Delsarte–Yudin bounds for 104 particles on the sphere S⁵ with the Riesz repulsion 1/r⁶

N = 104 classical particles lie on the unit sphere in ℝ⁶, and r is the chord between two. The energy E sums 1/r⁶ over all 5356 pairs, and E₀ is its minimum.

Bounds are rounded outwards (lower ones down, upper ones up). Gaps come from the printed bounds, and shares of the gap are rounded so that they add up.

With t = x·y = 1 − r²/2, a pair has f(t) = 1/(2 − 2t)³. The zonal polynomials of S⁵ are P₁ = t, P₂ = (6t² − 1)/5, P₃ = (8t³ − 3t)/5, P₄ = (80t⁴ − 48t² + 3)/35, P₅ = (24t⁵ − 20t³ + 3t)/7, P₆ = (112t⁶ − 120t⁴ + 30t² − 1)/21, P₇ = (128t⁷ − 168t⁵ + 60t³ − 5t)/15, … By the addition theorem, each structure factor S_k = 1 + (1/52) Σ_pairs P_k(t) is a sum of squares. For h = Σ c_k P_k,
E = 5408 c₀ − 52 h(1) + Σ_pairs (f − h) + 52 Σ_(k≥1) c_k S_k,
so E₀ ≥ 5408 c₀ − 52 h(1) if h ≤ f and c₁, c₂, … ≥ 0.

Where should h touch f? The uniform moments are ⟨t^j⟩ = 0, 1/6, 0, 1/16, 0, 1/32, 0, … If S₁ to S_m vanished, a particle's 103 partners would have Σ t^j = 104⟨t^j⟩ − 1 = −1, 49/3, −1, 11/2, −1, 9/4, −1, … up to j = m. Rule m, the Gauss or Radau quadrature for these sums, puts w partners at each root t of a polynomial. As f's derivatives are nonnegative, its Hermite interpolant there is an h ≤ f. Each has c_k ≥ 0, and proves E₀ ≥ 52 Σ w f. The last column is the rule's own 1 + Σ w P_(m+1)(t), which no real configuration can make negative. All entries are calculated from the unrounded t and w.
m | polynomial | t (w) | f(t) | lower bound | S_(m+1)
1 | 103t + 1 | −0.010 (103) | 0.1214 | 650 | −20
2 | (t + 1)(153t − 23) | −1 (14.33), 0.150 (88.67) | 0.01563, 0.2038 | 951 | −21
3 | 291t² + 15t − 46 | −0.424 (49.42), 0.373 (53.58) | 0.04327, 0.5063 | 1521 | −6.6
4 | (t + 1)(184t² − 31t − 23) | −1 (3.48), −0.279 (57.89), 0.448 (41.63) | 0.01563, 0.05971, 0.7419 | 1788 | −6.3
5 | 616t³ + 120t² − 201t − 15 | −0.643 (19.39), −0.073 (54.05), 0.521 (29.55) | 0.02817, 0.1013, 1.138 | 2061 | −1.5
6 | (t + 1)(620t³ + 24t² − 186t − 3) | −1 (0.85), −0.559 (24.64), −0.016 (50.59), 0.537 (26.92) | 0.01563, 0.03296, 0.1191, 1.258 | 2117.6 | 0.63
At m = 7, 270t⁴ + 350t³ − 57t² − 105t − 3 has a root outside (−1, 1). Rule 6 has S₈ = 5.3, S₉ = −0.34, S₁₀ = −0.44, S₁₁ = 0.39, S₁₂ = 2.4.

For an explicit h of degree 6, round the nodes to −1, −0.55, −0.55, 0, 0, 0.55, 0.55 (doubled where h is tangent). Calculated unrounded and shown to 5 decimals, f's divided differences are
order 0: 0.01563, 0.03357, 0.03357, 0.125, 0.125, 1.37174, 1.37174
order 1: 0.03987, 0.06497, 0.16624, 0.375, 2.2668, 9.14495
order 2: 0.05577, 0.18413, 0.37956, 3.43964, 12.50572
order 3: 0.12836, 0.35532, 2.78189, 16.48377
order 4: 0.22696, 2.20597, 12.45625
order 5: 1.27678, 9.31844
order 6: 5.18817
h = 0.01563 + 0.03987(t + 1) + 0.05577(t + 1)(t + 0.55) + 0.12836(t + 1)(t + 0.55)² + 0.22696(t + 1)(t + 0.55)²t + 1.27678(t + 1)(t + 0.55)²t² + 5.18817(t + 1)(t + 0.55)²t²(t − 0.55)
= 0.125 + 0.375t + 0.16669t² − 0.03693t³ + 4.19227t⁴ + 9.31844t⁵ + 5.18817t⁶
= 0.57693 + 2.10836 P₁ + 3.85635 P₂ + 4.83027 P₃ + 4.26607 P₄ + 2.71788 P₅ + 0.97278 P₆.
Here f − h = (t + 1)(t + 0.55)²t²(t − 0.55)² f⁽⁷⁾(ξ)/5040 ≥ 0, h(1) = 19.3286 and E₀ ≥ 2114.

Rule 6 violates S₉ ≥ 0. Linear programs go further, with h ≤ f proved in interval arithmetic.
degree | k > 6 held at S_k ≈ 0 | nearest shells t (w) with w ≥ 0.01, uncertified | lower bound | next S_k ≤ −0.002 (k ≤ 22) | seconds
9 | 9 | −0.555 (24.75), −0.014 (50.4), 0.537 (26.85) | 2118.6 | S₁₀ = −0.78 | 0.2
10 | 9, 10 | −0.365 (10.4), 0.003 (47.28), 0.539 (26.47) | 2123.9 | S₁₁ = −0.10 | 0.1
11 | 9, 10, 11 | −0.328 (10.04), 0.006 (46.46), 0.539 (26.42) | 2124.4 | – | 0.1

The best of 1000 numerical descents has, numerically, 12 kinds of site, with t from −0.996 to 0.631. Its verified energy gives 2124.4 ≤ E₀ ≤ 2175.2. Relative to the upper bound, the gap is 70% at degree 1, 56% at 2, 30% at 3, 18% at 4, 5.3% at 5, 2.6% at 6, 2.6% at 9, 2.4% at 10 and 2.3% at 11.

Of the remaining gap of 50.8, Σ (f − h) supplies 66.3% (all shares are uncertified, and from unrounded values). Here the trial's pairs are assigned to the relaxed optimum's nearest shell in t:
r | partners, relaxed | partners, trial | share of gap
0.960 | 26.4 | 28.27 | 59.3%
1.410 | 46.5 | 46.85 | 5.2%
1.630 | 10.0 | 6.98 | 0.2%
1.785 | 19.3 | 20.1 | 1.3%
1.998 | 0.76 | 0.81 | 0.3%
The S_k supply 33.7%. Forbidding P_k at degree 11 adds the last column to the relative gap. A 0 means zero within the solvers' tolerance.
k | c_k | relaxed S_k | trial S_k | share of gap | loss
1 | 2.02 | 0 | 0.00027 | 0.1% | 88%
2 | 3.65 | 0 | 4.8×10⁻⁵ | under 0.1% | 63%
3 | 4.44 | 0 | 0.0018 | 0.9% | 47%
4 | 3.85 | 0 | 0.0096 | 3.8% | 26%
5 | 2.32 | 0 | 0.0073 | 1.7% | 13%
6 | 0.785 | 0 | 0.13 | 10.8% | 1.8%
7 | 0 | 0.91 | 1.3 | 0% | 0
8 | 0 | 4.6 | 3.5 | 0% | 0
9 | 0.207 | 0 | 0.28 | 6.0% | 0.061%
10 | 0.263 | 0 | 0.14 | 3.9% | 0.27%
11 | 0.118 | 0 | 0.54 | 6.5% | 0.027%

No slack term can exceed the gap, so a ground state has every r ≥ 0.5 (by interval bounds on the last f − h; the trial's least is 0.860) and S₁ ≤ 50.8/(52c₁) ≤ 0.49, or |Σx| ≤ 7.2.